A moment bootstrap for the extended Hubbard model on the diamond chain with flux π at n = 1

Spin-½ electrons move on an infinite one-dimensional lattice with sites A, B and C in each cell. Each cell's bonds, with the far end's cell offset in brackets, are A–B, A–C, B–A(1), with t = 1; C–A(1), with t = −1. Coordination numbers are 4 for A, and 2 for B and C.

  H = Σ_bonds [−t T_ij + V q_i q_j] + Σ_sites (U/2) q_i²,

with T_ij = Σ_σ (c†_iσ c_jσ + h.c.) and q_i = n_i − 1. Here V = 3 and U = 4. There is n = 1 electron per site, and e is the ground-state energy per site. Which families of operators raise the lower bound on e most?

Bounds on e are rounded outwards (lower ones down, upper ones up). Gaps and percentages come from the rounded bounds.

For any operators O_a, the matrix ⟨O_a† O_b⟩ is positive semidefinite. The expectation values (moments) of a ground state averaged over the symmetries of H, particle–hole included, obey this. So the least energy of all symmetric moments that do, and that have the given density, is a lower bound, which a sum of squares certifies. Symmetries may change signs of c, so within a type a hopping on a bond of opposite t counts with a minus sign. Sites are named by position, so B1 is site B of cell 1. The equations of motion
  [c↑(A1), H] = −[c↑(B0) + c↑(B1) + c↑(C1)] + c↑(C0) + 4(n↓(A1) − ½) c↑(A1) + 3 [q(B0) + q(C0) + q(B1) + q(C1)] c↑(A1),
  [c↑(B0), H] = −[c↑(A0) + c↑(A1)] + 4(n↓(B0) − ½) c↑(B0) + 3 [q(A0) + q(A1)] c↑(B0)
suggest which O to try.

Positive density matrices on single bonds, kept throughout, give e ≥ −3.848002. At that optimum the amplitudes g = ⟨c†_i↑ c_j↑⟩ around site A have Σg² = 4 × 0.4682² ≈ 0.877, above Pauli's limit ⟨n↑⟩(1 − ⟨n↑⟩) = 0.500 × 0.500 ≈ 0.250. Operators are taken from windows: those of radius 0 to 6, counted in bonds, around the site A0 hold 1, 5, 7, 11, 13, 17 and 19 sites. Taking as O every c_i and c†_i in the largest window gives −3.199360. That optimum has Σg² = 4 × 0.250² ≈ 0.250. The site is empty, spin up, spin down or doubly occupied with probabilities 0.467, 0.033, 0.033 and 0.467, for which Cauchy–Schwarz allows 0.033(√0.467 + √0.467)² ≈ 0.062, so no state has these moments. Adding b_iσ = (2n_i,−σ − 1)c_iσ gives −2.666667. With windows of radius 0, 1, 2, 3, 5 and 6 this bound is −3.848002, −2.666668, −2.666667, −2.666667, −2.666667 and −2.666667.

Upper bounds come from trial states. Uncorrelated sites, filled at random so as to minimize just the on-site terms, have energy 0. A Hartree–Fock state in a quadrupled cell (local spins up to 0.36, a net spin of 0.17 per site, densities that differ by up to 0.57 on equivalent sites) gives e ≤ −1.125848. Matrix-product states of bond dimension 16, 40 and 100 give e ≤ −1.251904, −1.257714 and −1.257827, the last with Sᶻ = 1/2 per cell. Large domains of trial states with densities 2/3 and 4/3 give e ≤ −2.239678. A gap is the distance from a lower bound to −2.239678, relative to the energy 2.239678 gained over the uncorrelated sites.

Each round now tries every remaining family and keeps the best. One-site operators fill the window of radius 4, and the others that of radius 3, which has 12 bonds. Here a pair i, j is a bond; a triple i, j, k is any three connected sites; l is two bonds from i; S is the spin. Adjoints and all spin components are included. The 4-site ρ is the density matrix of the sites A0 B0 C0 A1. A ground state also has ⟨[H, O]⟩ = 0, which is tried for number-conserving O of low degree whose equation needs no new moments. Trials above a size limit were skipped. Each entry is the rise of the rounded lower bound, in percent of the distance 0.426989 from −2.666667 to the upper bound, and 0 stands for anything under 0.05.
family | new moments at first | round 1 | round 2 | round 3
{n_i, n_i², S_i, c†_i c_j} | 114 | 65.4 | 4.0 | 0.2
{c_i c_i, c_i c_j} | 44 | 0 | 0 | 0
q_i c_j | 69 | 89.3 | kept | kept
S_i c_j | 84 | 23.2 | 8.5 | 0.6
c†_i c_j c_j | 69 | 6.1 | 2.7 | 0.4
S_i S_j | 40 | 0 | 0 | 0
c†_i c_j c_k | 656 | 0.8 | 10.0 | kept
q_i q_j c_k | 360 | 0 | 0.1 | not tried
c†_i c_l | 118 | 0 | 0 | 0
c_i c_l | 69 | 0 | 0 | 0
4-site ρ | 152 | 41.9 | 5.1 | 0.3
⟨[H, O]⟩ = 0 | 0 | no equations | 0 | 0.1
Once q_i c_j is in, the gain from c†_i c_j c_k grows from 0.8% to 10.0%. Most of what {n_i, n_i², S_i, c†_i c_j} offered in round 1 is also supplied by q_i c_j. Most of what 4-site ρ offered in round 1 is also supplied by q_i c_j.

In the ladder each row adds to those above it. The last columns are some uncertified means at one optimum. Sums and limits use their unrounded values.
added | moments | largest matrix | seconds for this solve alone | lower bound | gap | q_i² on A | q_i² on B and C | T_ij | q_i q_j | S_i·S_j | Σg² | its Cauchy–Schwarz limit
bonds only | 8 | 4 | <0.1 | −3.848002 | 72% | 0.676 | 0.676 | 1.873 | −0.676 | −0.243 | 0.877 | 0.219
c_i | 13 | 19 | <0.1 | −3.199360 | 43% | 0.933 | 0.933 | 1.000 | −0.933 | −0.050 | 0.250 | 0.062
b_i | 31 | 38 | <0.1 | −2.666667 | 19% | 0.800 | 0.800 | 0.800 | −0.800 | −0.092 | 0.160 | 0.160
q_i c_j | 100 | 62 | <0.1 | −2.285264 | 2.0% | 0.918 | 0.976 | 0.413 | −0.912 | −0.011 | 0.043 | 0.075
c†_i c_j c_k | 909 | 194 | 3 | −2.242683 | 0.13% | 0.937 | 0.963 | 0.362 | −0.917 | −0.012 | 0.033 | 0.059
S_i c_j | 1222 | 218 | 5 | −2.240303 | 0.028% | 0.937 | 0.967 | 0.357 | −0.919 | −0.012 | 0.032 | 0.059
A spin with four neighbours has Σ_j S_i·S_j ≥ −1.5. In the row 'b_i', site A holds a spin with probability 0.200, which allows −0.300, yet the sum is −0.368. The later rows respect this to 0.01 at that site.

From the bound −2.240303 after round 3, leaving out q_i c_j costs 0.321307; c_i costs 0.118555; c†_i c_j c_k costs 0.008870; b_i costs 0.005968; S_i c_j costs 0.002380.

Result: −2.240303 ≤ e ≤ −2.239678, a gap of 0.028%. The best single-domain mean-field energy found, −1.125848, is too high by 1.113830 to 1.114455.